Anisotropic two-photon Rabi model: lowest level of a sector

A doublet (σz = ±1, σ₊ = σ₋† = |↑⟩⟨↓|) couples to an untruncated oscillator a. In units of a's quantum,
H = a†a + σz + 0.4(a²σ₊ + a†²σ₋) + 0.2(a†²σ₊ + a²σ₋).
Enclose the lowest energy E among the states that H connects to |0,↓⟩ (no quanta).

Bounds are rounded outwards (lower ones down, upper ones up). Gaps, misses and percentage errors come from the printed numbers.

a²σ₊ annihilates |0,↓⟩, and a†²σ₊ and a†²σ₋ alternately generate |0,↓⟩, |2,↑⟩, |4,↓⟩, |6,↑⟩, |8,↓⟩, …. In this chain d(n) = ⟨n|H|n⟩ and β(n) = ⟨n−1|H|n⟩², counting sites from 0.
|4j,↓⟩: d(2j) = 4j − 1, β(2j) = 0.16(4j)(4j−1).
|4j+2,↑⟩: d(2j+1) = (4j+2) + 1 = 4j + 3, β(2j+1) = 0.04(4j+2)(4j+1).
Thus d = −1, 3, 3, 7, 7, 11, 11, 15, … and β = 0, 0.08, 1.92, 1.2, 8.96, 3.6, 21.12, 7.28, ….

For any weight q > 0, a link can lower the energy by at most qψ(n)² + (β/q)ψ(n−1)², by a completed square. So H ≥ diag R, with R(n) = d(n) − q(n) − β(n+1)/q(n+1) and q(0) = 0. The weights q(2j) = 0.8(4j) and q(2j+1) = 0.8(4j+2) give
R(2j) = 4j − 1 − 0.8(4j) − 0.05(4j+1) = 0.6j − 1.05,
R(2j+1) = 4j + 3 − 0.8(4j+2) − 0.2(4j+3) = 0.8.
So R = −1.05, 0.8, −0.45, 0.8, 0.15, … and E ≥ R(0) = −1.05.

Now keep sites 0 to 3 exact. For the tail, q(2j) = 0.64(4j) and q(2j+1) = 0.64(4j+2) give
R(2j) = 4j − 1 − 0.64(4j) − 0.0625(4j+1) = 1.19j − 1.0625,
R(2j+1) = 4j + 3 − 0.64(4j+2) − 0.25(4j+3) = 0.44j + 0.97.
Beyond site 3, R(n) ≥ R(4) = 1.3175 ≥ x = −1.0229, so there the pivots of H − x, eliminated inwards by p(n) = d(n) − x − β(n+1)/p(n+1), are at least q(n). From q(4) = 5.12, rounding down:
p(3): 8.0229 − 8.96/5.12 → 6.2729
p(2): 4.0229 − 1.2/6.2729 → 3.8316
p(1): 4.0229 − 1.92/3.8316 → 3.5218
p(0): 0.0229 − 0.08/3.5218 → 0.0001
All are positive, so E ≥ −1.0229. The state ψ = (100, −8, 3) has Σψ² = 10073 and Σdψ² = −10000 + 192 + 27 = −9781, and the links subtract 2(800√0.08 + 24√1.92) ≥ 519, so ⟨H⟩ ≤ (−9781 − 519)/10073 ≤ −1.0225.

The coupling lowers the level by S = d(0) − E ≈ 0.0227. Each row is a separate certificate, whose pivots keep more digits than the worked ones.
last site kept | lower (pivots) | upper (chain cut there) | gap/S | time
1 | −1.0245 | −1.0199 | 0.20 | 4 ms
2 | −1.02283 | −1.02256 | 0.012 | 4 ms
3 | −1.022717 | −1.022682 | 0.0015 | 4 ms
4 | −1.0227042 | −1.0227023 | 8.4e-5 | 3 ms
5 | −1.02270356 | −1.02270326 | 1.3e-5 | 3 ms
6 | −1.022703444 | −1.022703428 | 7.0e-7 | 3 ms

The bound −1.05 misses by 120% of S, of which 45% is ⟨R⟩ − R(0) and 55% the dropped squares. Uncertified, ⟨a†a⟩ ≈ 0.0163 and ⟨σz⟩ ≈ −0.987.

Second-order perturbation theory about site 0 gives −1 − 0.08/4 ≈ −1.0200, which is too high by 12% of S. Fourth order adds (0.08/4²)(0.08/4 − 1.92/4) ≈ −0.0023, and the sum, −1.0223, is too high by 1.8% of S. Without the odd links (rotating-wave approximation) the lowest level is the unpaired |0,↓⟩, at −1, which is too high by 100% of S.

With the couplings scaled by λ, new round weights, and the miss and S taken from each row's upper bound:
λ | bound from the least R | E | its miss/S
0.25 | −1.00313 | [−1.00126, −1.00125] | 150%
0.5 | −1.01250 | [−1.00515, −1.00514] | 143%
1.5 | −1.1800 | [−1.0634, −1.0633] | 184%